A one-dimensional mixture of three Bose gases and one Fermi gas with contact repulsion

Spinless particles fill an infinite line, with ħ = 1, total density 1 and pair potentials λc δ(x − x′). We bound the ground-state energy per particle, E, at λ = 0.05, 0.2, 0.5 and 2.

Species | Density | Mass | c with A | c with B | c with C | c with D
A (boson) | 0.1 | 1 | 5 | 2 | 0 | 2
B (boson) | 0.3 | 1 | 2 | 4 | 6 | 3
C (boson) | 0.3 | 1 | 0 | 6 | 4 | 2
D (fermion) | 0.3 | 1 | 2 | 3 | 2 | –

Bounds on E and e(γ) are rounded outwards (lower ones down, upper ones up). Gaps come from the printed numbers.

A Lieb–Liniger gas of density n, inverse mass μ and coupling g has the energy density μn³e(γ)/2, with γ = g/(μn). Here e rises from γ at weak coupling to π²/3, and is enclosed from its integral equation, at the unrounded γ. The lowest state of any symmetry is bosonic, so this is a lower bound for any set of species that share μ and g. Split H into such pieces, where the μ's of those that hold a species add to at most its 1/mass, and the g's of those that hold a pair to at most its λc. The pieces' energies add to a lower bound. Like fermions never meet, so their coupling counts as ∞.

λ | Piece | n | μ | g | γ | e(γ) ≥ | Energy
0.05 | BCD | 0.9 | 0.12 | 0.1 | 0.926 | 0.60234 | 0.02635
0.05 | AD | 0.4 | 0.031 | 0.1 | 8.06 | 2.1524 | 0.00214
0.05 | BC | 0.6 | 0.875 | 0.1 | 0.190 | 0.15753 | 0.01489
0.05 | A | 0.1 | 0.969 | 0.15 | 1.55 | 0.88167 | 0.00043
0.05 | D | 0.3 | 0.849 | ∞ | ∞ | 3.2898 | 0.03771
So E ≥ 0.0815. Unused coupling: AB 0.1, BC 0.1, BD 0.05.
0.2 | ABD | 0.7 | 0.17 | 0.2 | 1.68 | 0.9337 | 0.0272
0.2 | BCD | 0.9 | 0.44 | 0.4 | 1.01 | 0.6440 | 0.1033
0.2 | AD | 0.4 | 0.063 | 0.2 | 7.94 | 2.140 | 0.0043
0.2 | BC | 0.6 | 0.39 | 0.2 | 0.855 | 0.5658 | 0.0238
0.2 | A | 0.1 | 0.767 | 0.6 | 7.82 | 2.129 | 0.0008
0.2 | C | 0.3 | 0.17 | 0.2 | 3.92 | 1.568 | 0.0036
0.2 | D | 0.3 | 0.327 | ∞ | ∞ | 3.289 | 0.0145
So E ≥ 0.177. Unused coupling: AB 0.2, BC 0.6.
0.5 | ABD | 0.7 | 0.22 | 0.5 | 3.25 | 1.414 | 0.0534
0.5 | BCD | 0.9 | 0.57 | 1 | 1.95 | 1.032 | 0.2144
0.5 | AD | 0.4 | 0.15 | 0.5 | 8.33 | 2.177 | 0.0104
0.5 | BC | 0.6 | 0.207 | 0.5 | 4.03 | 1.589 | 0.0355
0.5 | A | 0.1 | 0.63 | 1.5 | 23.8 | 2.803 | 0.0009
0.5 | C | 0.3 | 0.223 | 0.5 | 7.47 | 2.093 | 0.0063
0.5 | D | 0.3 | 0.06 | ∞ | ∞ | 3.289 | 0.0027
So E ≥ 0.323. Unused coupling: AB 0.5, BC 1.5.
2 | ABD | 0.7 | 0.17 | 2 | 16.8 | 2.635 | 0.0768
2 | BCD | 0.9 | 0.76 | 4 | 5.85 | 1.897 | 0.5255
2 | AD | 0.4 | 0.0697 | 2 | 71.7 | 3.113 | 0.0069
2 | BC | 0.6 | 0.0697 | 2 | 47.8 | 3.031 | 0.0228
2 | A | 0.1 | 0.7603 | 6 | 78.9 | 3.129 | 0.0012
2 | C | 0.3 | 0.1703 | 2 | 39.1 | 2.978 | 0.0068
2 | D | 0.3 | 0.0003 | ∞ | ∞ | 3.289 | 0.00001
So E ≥ 0.640. Unused coupling: AB 2, BC 6.

From above, a group of species shares one Lieb–Liniger wavefunction, with μ averaged over its particles and g over its pairs. Groups that overlap are independent, and add the mean field λc n n′ for each two of their species. Separate domains divide the line; n is then the density inside one, and its energy is weighted by its share.

λ | Group | Domain (share) | n | μ | g | γ | e(γ) ≤ | Energy
0.05 | A | 1 (1) | 0.1 | 1 | 0.25 | 2.50 | 1.2119 | 0.00061
0.05 | BC | 1 (1) | 0.6 | 1 | 0.25 | 0.417 | 0.31368 | 0.03388
0.05 | D | 1 (1) | 0.3 | 1 | ∞ | ∞ | 3.2899 | 0.04441
Mean field adds 0.02850, so E ≤ 0.1074.
0.2 | A | 1 (1) | 0.1 | 1 | 1 | 10.0 | 2.311 | 0.0012
0.2 | BC | 1 (1) | 0.6 | 1 | 1 | 1.67 | 0.9284 | 0.1003
0.2 | D | 1 (1) | 0.3 | 1 | ∞ | ∞ | 3.290 | 0.0444
Mean field adds 0.1140, so E ≤ 0.260.
0.5 | A | 1 (0.69) | 10/69 | 1 | 2.5 | 17.3 | 2.6494 | 0.0028
0.5 | C | 1 (0.69) | 10/23 | 1 | 2 | 4.60 | 1.7000 | 0.0482
0.5 | D | 1 (0.69) | 10/23 | 1 | ∞ | ∞ | 3.2899 | 0.0933
0.5 | B | 2 (0.31) | 30/31 | 1 | 2 | 2.07 | 1.0733 | 0.1508
Mean field adds 0.1739, so E ≤ 0.469.
2 | A | 1 (0.31) | 10/31 | 1 | 10 | 31.0 | 2.905 | 0.0151
2 | C | 1 (0.31) | 30/31 | 1 | 8 | 8.27 | 2.172 | 0.3051
2 | B | 2 (0.31) | 30/31 | 1 | 8 | 8.27 | 2.172 | 0.3051
2 | D | 3 (0.38) | 15/19 | 1 | ∞ | ∞ | 3.290 | 0.3076
So E ≤ 0.933.

Method | λ = 0.05 | λ = 0.2 | λ = 0.5 | λ = 2
E ≥, pieces of one species (0.03 s per λ) | 0.0575 | 0.079 | 0.099 | 0.122
E ≥, pieces of up to two species (0.1 s) | 0.0735 | 0.141 | 0.240 | 0.406
E ≥, pieces of up to three species (0.1 s) | 0.0815 | 0.177 | 0.323 | 0.640
E ≥, pieces of up to four species (0.1 s) | 0.0815 | 0.177 | 0.323 | 0.640
E ≤, all independent | 0.1131 | 0.302 | 0.655 | 2.343
E ≤, one group | 1.6450 | 1.645 | 1.645 | 1.645
E ≤, all apart | 0.2307 | 0.466 | 0.734 | 1.221
E ≤, best grouping | 0.1074 | 0.260 | 0.469 | 0.933
best gap/upper bound | 24% | 32% | 31% | 31%